Glauber dynamics of the Ising ferromagnet in a field on the breathing kagome lattice

Every site of the breathing kagome lattice (each site has 2 up-triangle bonds and 2 down-triangle bonds) has a spin + or −. A configuration's weight has a factor 5/3 per up-triangle bond with equal spins, 6/5 per down-triangle bond with equal spins and 5 per +. At rate 1 each site is redrawn given the rest. Bound the generator's least nonzero decay rate Δ, for all large periodic systems whose sides are multiples of 6 cells.

All bounds and ranges are rounded outwards (lower limits down, upper ones up). The percentage width comes from the printed bounds.

Dobrushin's bound. A one-site difference between two coupled copies heals at rate 1. It spreads to a neighbour no faster than its influence, the total variation by which it changes that neighbour's law. So Δ ≥ 1 − Σ influence. Throughout, outside neighbours are treated as independent, even if shared or adjacent, which only adds cases. A site's law, as one neighbour (the partner) changes, with one row for each value of its odds:
other neighbours | odds +:− without the partner | P(+) if the partner is +, − | influence (decimals rounded up)
up-triangle bond:
up-triangle +, down-triangle ++ | 12:1 | 20/21, 36/41 | 64/861
up-triangle +, down-triangle +− | 25:3 | 125/134, 5/6 | 20/201
up-triangle +, down-triangle −− | 625:108 | 3125/3449, 125/161 | 0.1297
up-triangle −, down-triangle ++ | 108:25 | 36/41, 324/449 | 0.1565
up-triangle −, down-triangle +− | 3:1 | 5/6, 9/14 | 4/21
up-triangle −, down-triangle −− | 25:12 | 125/161, 5/9 | 320/1449
down-triangle bond:
up-triangle ++, down-triangle + | 50:3 | 20/21, 125/134 | 55/2814
up-triangle ++, down-triangle − | 625:54 | 125/134, 3125/3449 | 0.0268
up-triangle +−, down-triangle + | 6:1 | 36/41, 5/6 | 11/246
up-triangle +−, down-triangle − | 25:6 | 5/6, 125/161 | 55/966
up-triangle −−, down-triangle + | 54:25 | 324/449, 9/14 | 495/6286
up-triangle −−, down-triangle − | 3:2 | 9/14, 5/9 | 11/126
With the largest influences rounded up, 1 − (2·0.2209 + 2·11/126) gives Δ ≥ 0.383.

Pairs. Minus the generator is a sum H of projectors hₓ = 1 − (conditional average over site x), which commute unless adjacent, so H² ≥ H + Σ{h,h′} over bonds. Also {h,h′} ≥ −c(h + h′), with c the two sites' maximal correlation given the rest. The largest distinct values:
bond | their odds without each other | joint weights | c²
up-triangle | 25:12, 25:12 | [[625,180], [180,144]] | 57600²/(805·324·805·324) = 0.04877
down-triangle | 3:2, 3:2 | [[9,5], [5,4]] | 11²/(14·9·14·9) = 121/15876
So the largest c on each bond equals the largest influence, and this gains nothing on Dobrushin.

The coefficient of h may depend on the other sites, which h leaves alone. An exact check shows {h,h′} + ah + a′h′ ≥ 0 with these a, listed by the site's odds without its partner, for partner +, −:
down-triangle bond: 50:3 → 0.03, −0.01; 625:54 → 0.04, −0.01; 54:25 → 0.17, −0.06; 6:1 → 0.06, −0.02; 25:6 → 0.09, −0.03; 3:2 → 0.26, −0.08
up-triangle bond: 12:1 → 0.13, −0.04; 25:3 → 0.15, −0.03; 625:108 → 0.17, 0.02; 108:25 → 0.23, −0.01; 25:12 → 0.36, 0.24; 3:1 → 0.28, 0.06
Over its bonds, a site's a add up, for example, to 2·0.03 + 2·0.13 = 0.32 amid up-triangle ++, down-triangle ++; −0.01 + 0.04 + 2·0.15 = 0.33 amid up-triangle ++, down-triangle +−; −2·0.01 + 2·0.17 = 0.32 amid up-triangle ++, down-triangle −−; 2·0.06 − 0.04 + 0.23 = 0.31 amid up-triangle +−, down-triangle ++; −0.02 + 0.09 − 0.03 + 0.28 = 0.32 amid up-triangle +−, down-triangle +−; −2·0.03 + 0.02 + 0.36 = 0.32 amid up-triangle +−, down-triangle −−; 2·0.17 − 2·0.01 = 0.32 amid up-triangle −−, down-triangle ++. The largest possible sum is 0.33, so Δ ≥ 0.67.

Clusters. A semidefinite program shares the products in H² among the bonds and the connected sets of k sites, so that each set's Σb{h,h′} + Σah is ≥ 0 for every boundary. Then Δ ≥ 1 − Σa, summed over the sets that contain a site.
k | shapes | boundary cases | Δ ≥ (each a constant) | Δ ≥ (each a depends on the neighbours) | unknowns in the latter | seconds
2 | 2 | 42 | 0.383 | 0.700 | 24 | 0.03
3 | 3 | 206 | 0.542 | 0.744 | 87 | 0.2
4 | 4 | 786 | 0.599 | 0.768 | 168 | 6
Without the positive products of non-neighbours, k = 4 gives 0.745.

Upper bound. Δ ≤ ⟨H²⟩/⟨H⟩ for any test function. Take Σεₓuₓ, with u = 1, −1 on +, − and ε of one sign. With dₓ = hₓuₓ, the ratio is 1 + 2Σ_bonds Re(ε*ε′)⟨dd′⟩/Σ_sites |ε|²⟨d²⟩. Each average lies between its extremes over all boundary conditions of a surrounding patch:
patch | ⟨d²⟩ | ⟨dd′⟩ up-triangle | ⟨dd′⟩ down-triangle | Δ ≤
7 sites (0.01 s) | 0.218 to 0.284 | −0.0317 to −0.0191 | −0.00806 to −0.00505 | 0.830
10 sites (0.02 s) | 0.219 to 0.259 | −0.0272 to −0.0193 | −0.00745 to −0.00508 | 0.812
14 sites (0.03 s) | 0.221 to 0.23 | −0.0232 to −0.0195 | −0.00627 to −0.00512 | 0.786
20 sites (0.7 s) | 0.221 to 0.225 | −0.0202 to −0.0196 | −0.00541 to −0.00516 | 0.780
Per cell, the last is 1 + (−6·0.0196 − 6·0.00516)/(3·0.225). So 0.768 ≤ Δ ≤ 0.780, a width of 1.5% of the upper bound.